Do 4dπ and 5gσ cross in NLi⁹⁺?

An electron in ℝ³ has H = −½Δ − 7/r_A − 3/r_B in atomic units, with A and B fixed R apart. In ξ = (r_A+r_B)/R and η = (r_B−r_A)/R, the level 4dπ has axial angular momentum m = 1, one node in ξ and one node in η, and 5gσ has m = 0, no node in ξ and 4 nodes in η (the names are those of the united atom). Are their energies E(R) ever equal?

Bounds are rounded outwards (lower ones down, upper ones up). The column "apart by at least" and the percentage come from the printed bounds.

4dπ starts from charge 10's 4d as −25/8 − (5/16)R². 3pπ and 4dπ never cross, so at large R they end at −49/18 (n = 3 on A) and −49/32 (n = 4 on A), 4dπ with parabolic numbers n₁ = 1, n₂ = 1. There it is about −49/32 − 3/R.
5gσ starts from charge 10's 5g as −2 − (8/165)R². 1sσ, 2pσ, 3dσ, 4fσ and 5gσ never cross, so at large R they end at −49/2 (n = 1 on A), −49/8 (n = 2 on A), −9/2 (n = 1 on B), −49/18 (n = 3 on A) and −49/32 (n = 4 on A), 5gσ with parabolic numbers n₁ = 0, n₂ = 3. There it is about −49/32 − 3/R − 54/(7R²).
These series put 4dπ lower at small R and 5gσ lower at large R.

With E = −2p²/R², 2r_Ar_B(H−E) is the sum of X = −∂(ξ²−1)∂ + m²/(ξ²−1) + p²(ξ²−1) − 10Rξ on ξ > 1 and Y = −∂(1−η²)∂ + m²/(1−η²) + p²(1−η²) − 4Rη on |η| < 1. 4dπ pairs X's second eigenvalue α with Y's second β, and 5gσ the lowest with the fifth. As α + β grows with p and vanishes at the level, a level is above a trial energy exactly when its α + β > 0 there. On Laguerre and Legendre series, X and Y are diagonal plus a sum of squares. Dropping the squares beyond a cut gives exact floors under α and β, and zeroing the coefficients beyond it gives ceilings.
At R = 2 and p = 2.2, 4dπ has α ≤ −12 and β ≤ 10, so α + β ≤ −2; 5gσ has α ≥ −22.0 and β ≥ 22.8, so α + β ≥ 0.8. So 4dπ < −2(2.2/2)² < 5gσ.
At R = 3 and p = 3.4, 4dπ has α ≥ −13 and β ≥ 14, so α + β ≥ 1; 5gσ has α ≤ −27.9 and β ≤ 26.8, so α + β ≤ −1.1. So 5gσ < −2(3.4/3)² < 4dπ.
Hence they cross between 2 and 3. At 3, cuts at N Laguerre and L Legendre terms give:
N | L | 5gσ | 4dπ | apart by at least | time
3 | 6 | [−3.12, −2.60] | [−2.46, −2.42] | 0.14 | 10 ms
3 | 8 | [−2.836, −2.778] | [−2.436, −2.426] | 0.342 | 10 ms
4 | 10 | [−2.785, −2.784] | [−2.430, −2.429] | 0.354 | 10 ms

Bisecting [2, 3], with cuts that enclose each level to 1/30 of their difference before rounding:
R | 4dπ | 5gσ | lower | N, L (each the larger of the two levels')
2.5 | [−2.570, −2.569] | [−2.532, −2.529] | 4dπ | 4, 9
2.8 | [−2.49, −2.48] | [−2.70, −2.69] | 5gσ | 4, 9
2.6 | [−2.540, −2.538] | [−2.586, −2.585] | 5gσ | 4, 10
2.55 | [−2.5540, −2.5539] | [−2.5579, −2.5577] | 5gσ | 4, 10
2.52 | [−2.564, −2.563] | [−2.542, −2.541] | 4dπ | 4, 10
2.54 | [−2.5570, −2.5569] | [−2.5524, −2.5522] | 4dπ | 4, 10
2.545 | [−2.55544, −2.55542] | [−2.55503, −2.55501] | 4dπ | 4, 11
A crossing lies in [2.545, 2.55], a range of 0.20%. The product RE falls as R grows, by the virial theorem, so the energy there is between 2.55×(−2.554)/2.545 ≥ −2.5591 and 2.545×(−2.5554)/2.55 ≤ −2.5503, using long cuts for 4dπ's floor at 2.55 and its ceiling at 2.545.

There, uncertified, 4dπ has kinetic energy 1.78, ⟨ξ⟩ = 1.76 and ⟨η⟩ = 0.11 in its eigenfunctions of X and Y, and 5gσ has 3.97, 1.42 and −0.12, so the slopes differ by 2.19/2.55 ≈ 0.86.

Since RE falls, on a stretch [x, y] the difference 4dπ − 5gσ is at least (y × 4dπ's floor at y − x × 5gσ's ceiling at x)/y:
on [4.3, 6], (4.3×2.95 − 6×2.02)/6 ≥ 0.0941;
on [3.3, 4.3], (3.3×2.88 − 4.3×2.19)/4.3 ≥ 0.0202;
on [3, 3.3], (3×2.78 − 3.3×2.36)/3.3 ≥ 0.167.
That excludes a crossing from 3 to 6.